One electron on the bare nuclei of C₃H₇P (SMILES C=CCP)

The 11 nuclei of C₃H₇P are fixed by this idealized Z-matrix, in bohr and degrees:
C1
C2 C1 2.55
C3 C2 2.85 C1 124
P4 C3 3.45 C2 102 C1 115
H5 C1 2.05 C2 121 C3 180
H6 C1 2.05 C2 122 C3 0
H7 C2 2.05 C1 118 H5 0
H8 C3 2.05 C2 111 C1 −125
H9 C3 2.05 C2 113 C1 −5
H10 P4 2.65 C3 97 C2 −170
H11 P4 2.65 C3 97 C2 −70
One nonrelativistic electron in ℝ³ has H = −½Δ − Σ Zᵢ/rᵢ in atomic units. We enclose the deepest levels of this ion, C₃H₇P³⁹⁺.

Bounds are rounded outwards (lower ones down, upper ones up). Percentages come from the printed numbers.

Near a nucleus Z, the other 10 attract by Φ + U₁ + U₂ + …, where the multipole Uₗ has the angular mean square (Mₗrˡ)²/(2l+1), so M₁ is the field. Its 1s level should be near e = −Z²/2 − Φ. Distances are shown rounded, but all sums use them unrounded.
P4: Φ = 6/6.84 + 6/4.91 + 6/3.45 + 1/8.41 + 1/7.48 + 1/5.48 + 1/4.64 + 1/4.62 + 2×1/2.65 ≈ 5.460, so e ≈ −117.960. The fields, 0.50 from C3, 0.25 from C2, 0.14 from H10, 0.14 from H11 and 6 more, combine to M₁ = 0.934; M₂ = 0.162 and M₃ = 0.062.

Cutting space into disjoint balls and their exterior, with Neumann conditions, lowers every level. For a nucleus alone in a ball of radius d, the slopes of hydrogen's regular s and p solutions at Zd give floors, in units of Z²: P (d = 1) has its first two levels above −0.501×225 and −0.126×225; C (d = 0.7) has no level under −0.522×36; H (d = 0.6) has no level under −2.557. In P4's ball the others attract by at most Σ Z/(distance − 1) ≈ 6/5.84 + 6/3.91 + 6/2.45 + 1/7.41 + 1/6.48 + 1/4.48 + 1/3.64 + 1/3.62 + 2×1/1.65, which rounds up to 7.3. The exterior's potential is harmonic, so it is lowest on some ball's surface. For each ball, here are that attraction, the floors under its first two levels, and the floor under the potential on its surface.
ball | others | first | second | surface
C1 | 9.7 | −28.5 | – | −18.3
C2 | 12.0 | −30.8 | – | −20.6
C3 | 12.4 | −31.2 | – | −21.0
P4 | 7.3 | −120.1 | −35.7 | −22.3
H9 (the worst H) | 12.4 | −15.0 | – | −14.1
So at most one level lies under ρ = −35.7, set by P4's second level, and the ground energy is at least −120.1, against −800 for the united atom. The balls tried give no ρ a full hartree above the 1s levels of C, so those aren't enclosed.

With that count, Temple's lower bound lies about σ²/(−35.7 − e) under the energy of a trial function with variance σ². A plain 1s has σ² ≈ M₁²/Z² + 9M₂²/2Z⁴ + 45M₃²/Z⁶. The factor 1 + Σ Uₗ(1/(lZ²) + r/((l+1)Z)), over l ≤ L, cancels those multipoles and gains about 9M₁²/4Z⁴ + 15M₂²/2Z⁶ + 525M₃²/8Z⁸.
P4: σ² ≈ 0.934²/225 + 0.162²/11250 + 0.062²/253125 ≈ 0.0039, and with every remainder bounded it is at most 0.0039, costing 0.0039/82.3 = 4.7×10⁻⁵. Polarizing gains 3.9×10⁻⁵ + 1.7×10⁻⁸ + 9.8×10⁻¹¹, and leaves σ² ≤ 2.6×10⁻⁶, 2.8×10⁻⁸, 1.1×10⁻⁸ for L = 1, 2, 3.

Temple's and Ritz's bounds take 0.1 s of interval arithmetic. The table has the level's enclosure without polarization, its widths before rounding as L grows, and the best enclosure.
level | near | L=0 | widths at L=1, 2, 3 | best | width/Φ
1 | P4 | [−117.959921, −117.959873] | 3×10⁻⁸, 3×10⁻¹⁰, 1×10⁻¹⁰ | [−117.959912276, −117.959912275] | 2×10⁻⁸%

To more digits P4's e is in [−117.9598735, −117.9598734], so level 1 lies between 3.87×10⁻⁵ and 3.89×10⁻⁵ below it. The balls' −120.1 was 1.8% too low.